The saturation field of a spin-(½, 3/2) Heisenberg strip with two sites, one pentagon and one hexagon per cell

Each cell n ∈ ℤ has spins aₙ and bₙ of lengths ½ and 3/2 (ħ = 1), and

H = H₀ − h Sᶻ_total, with H₀ = Σₙ [aₙ·bₙ + bₙ·aₙ₊₁ + aₙ·aₙ₊₂].

Bracket h_sat, the least h at which the polarized state is a ground state.

Upper bounds are rounded up, after adding a tiny safety margin.

The polarized state has ⟨H₀⟩ = 2 × 3/4 + 1/4 = 1.75 per cell. A magnon (one spin lowered by a step) of momentum k costs an eigenvalue of h + T, where the Hermitian matrix T has

T_aa = −4 + cos 2k, T_bb = −1, T_ab = 0.5√3 (1 + e^(−ik)).

With u = cos k, det(h + T) = h² + 2u²h − 6h − 2u² − 1.5u + 3.5. This is h(h − 4) at k = 0 and (h − 3)(h − 1) at k = π. Over all k, the largest root in h occurs at k ≈ 0.473π. Below it a magnon lowers the energy, so h_sat ≥ h₁ ≈ 5.35892.

For each spin let ν = s − Sᶻ and β = S⁺/√(2s). Then, summing the quadratic form over sites, H = const + β†(h + T)β + V, with

V = Σₙ [ν(aₙ)ν(bₙ) + ν(bₙ)ν(aₙ₊₁) + ν(aₙ)ν(aₙ₊₂) + (h − 1) ν(bₙ)(ν(bₙ) − 1)/3].

Every part is nonnegative at h₁, so h_sat = h₁ exactly.

For comparison, H is the sum of the translates of

K = (1/2) (a₁·b₁ + a₂·b₂ + b₁·a₂ + b₂·a₃) + a₁·a₃ − h[(1/3) (aᶻ₁ + aᶻ₂ + aᶻ₃) + (1/2) (bᶻ₁ + bᶻ₂)],

whose polarized state lies below all its states with 1, 2, 3 and 4 magnons beyond h ≈ 5.50000, 5.224, 3.574 and 2.355 respectively (no larger number needs more than the highest of these), so h_sat ≤ 5.50001. Adding to K the best terms that cancel between translates gives 5.35893.

With coupling g on aₙ·aₙ₊₂, the cluster a₁…b₃ confirms each h₁ as h_sat to 0.00001:

g | h₁ | reached at
−1 | 4 | k = 0
0.25 | 4.1008 | k ≈ 0.339π
0.5 | 4.4778 | k ≈ 0.431π
1.5 | 6.2902 | k ≈ 0.485π
2 | 7.2438 | k ≈ 0.490π
3 | 9.1847 | k ≈ 0.495π